Two bosons and an impurity in a one-dimensional trap

Two identical bosons A of mass 1 and an atom B of mass 6 move on a continuous line, each in a harmonic trap with ħ = ω = 1. Pairs repel by gδ(x − x′), with g(AA) = 2 and g(AB) = 5. E is the second level of odd parity of the internal motion, without the centre of mass's ½.

Bounds are rounded outwards (lower ones down, upper ones up). Gaps come from the printed numbers.

In mass-scaled coordinates this is a plane oscillator, where a pair of reduced mass μ makes a δ line of strength γ = g√μ: 2√(1/2) = 1.4142 for AA and 5√(6/7) = 4.6291 for AB. Each ordering fills a wedge of angle φ, with cos²φ = (1/2) × (6/7)/1² = 3/7 (49.107°) for AAB and cos²φ = (6/7) × (6/7)/6² = 1/49 (81.787°) for ABA. Free levels are 2, 4, 4, 6, 6, 6, 8, 8, …, and hard cores on all three pairs give 1 + 360°/81.787° in ABA, so 4 ≤ E ≤ 5.402.

In the free states with (3, 0) and (1, 2) quanta along and across AA, √π V = 1.4142 × [[1, 0], [0, 1/2]] + 2 × 4.6291 × [[99/343, 0.0303], [0.0303, 0.5292]] ≈ [[4.086, 0.281], [0.281, 5.607]], with eigenvalues 4.036 and 5.657, so first order estimates 4 + 4.036/√π = 6.277, beyond even the hard-core value.

Weinstein weakens each line by letting it act on only n Hermite modes. With G their free resolvent, each negative eigenvalue of 1/γ + G(ε) is a level lifted above ε. Take ε = 4.31 and the mode x exp(−x²/2), which leaves 2.81 for the motion across. On one line G = Γ(−1.155)/2Γ(−0.655) = −0.79081. Between lines whose directions differ by θ, √π G = Σⱼ C(2j, j) 4⁻ʲ cos²ʲ⁻¹θ (cos²θ − 2j sin²θ)/(2j + 2 − ε):
AA and AB, θ = 49.107°: √(3/7) × [−1/2.31 + (5/14)/0.31 − (117/392)/1.69 − (135/784)/3.69 − 0.0892/5.69 + …], so the whole series gives G = 0.17395
AB and the other AB, θ = 180° − 81.787°: −√(1/49) × [−1/2.31 + (95/98)/0.31 − (573/19208)/1.69 − 0.000762/3.69 − 1.82×10⁻⁵/5.69 + …], so G = −0.21571.
On AA and the normalized sum of the AB modes (whose coupling to AA gains √2), 1/γ + G = [[0.70711 − 0.79081, 0.24600], [0.24600, 0.21602 − 0.79081 − 0.21571]], with eigenvalues −0.868 and −0.0065. Of three free levels under 4.31, one can stay, so E ≥ 4.31. At 4.36, [[0.053, 0.164], [0.164, −0.620]] lifts one of three, too few.

Rayleigh–Ritz with polynomials in each wedge's polar coordinates gives upper bounds. Gaps are relative to the shift from 4, about 1.09.
n | trial functions | lower | upper | gap | time
1 | hard cores | 4.31 | 5.41 | 101% | 80 ms
2 | hard cores | 5.08 | 5.41 | 30% | 80 ms
4 | 40 | 5.085375 | 5.085475 | 0.0092% | 0.098 s
8 | 84 | 5.0854329 | 5.0854388 | 0.00054% | 0.13 s
16 | 180 | 5.08543792 | 5.08543872 | 7.3×10⁻⁵% | 0.24 s
So 5.08543792 ≤ E ≤ 5.08543872. Eight modes give 4.601 without AA (whose trial ⟨V⟩ is 0.038) and 4.338 without AB (whose trial ⟨V⟩ is 0.263).

The same methods enclose the other low levels of this symmetry.
level | free | bounds (lower at n = 8) | all cores hard
lowest | 2 | [3.385273, 3.385348] | 1 + 180°/49.107° ≈ 4.665 in AAB
third | 4 | [5.28555, 5.28586] | 3 + 180°/49.107° ≈ 6.665 in AAB
fourth | 6 | [6.799406, 6.799413] | 3 + 360°/81.787° ≈ 7.402 in ABA
fifth | 6 | [7.067139, 7.067170] | 1 + 360°/49.107° ≈ 8.331 in AAB
sixth | 6 | [7.21063, 7.21142] | 5 + 180°/49.107° ≈ 8.665 in AAB

Scaling all couplings:
g(AA), g(AB) | lower at n = 16 | upper
0.2, 0.5 | 4.2133472 | 4.2133476
1, 2.5 | 4.8029986 | 4.8030064
4, 10 | 5.2397289 | 5.2397290
20, 50 | 5.3678556 | 5.3678557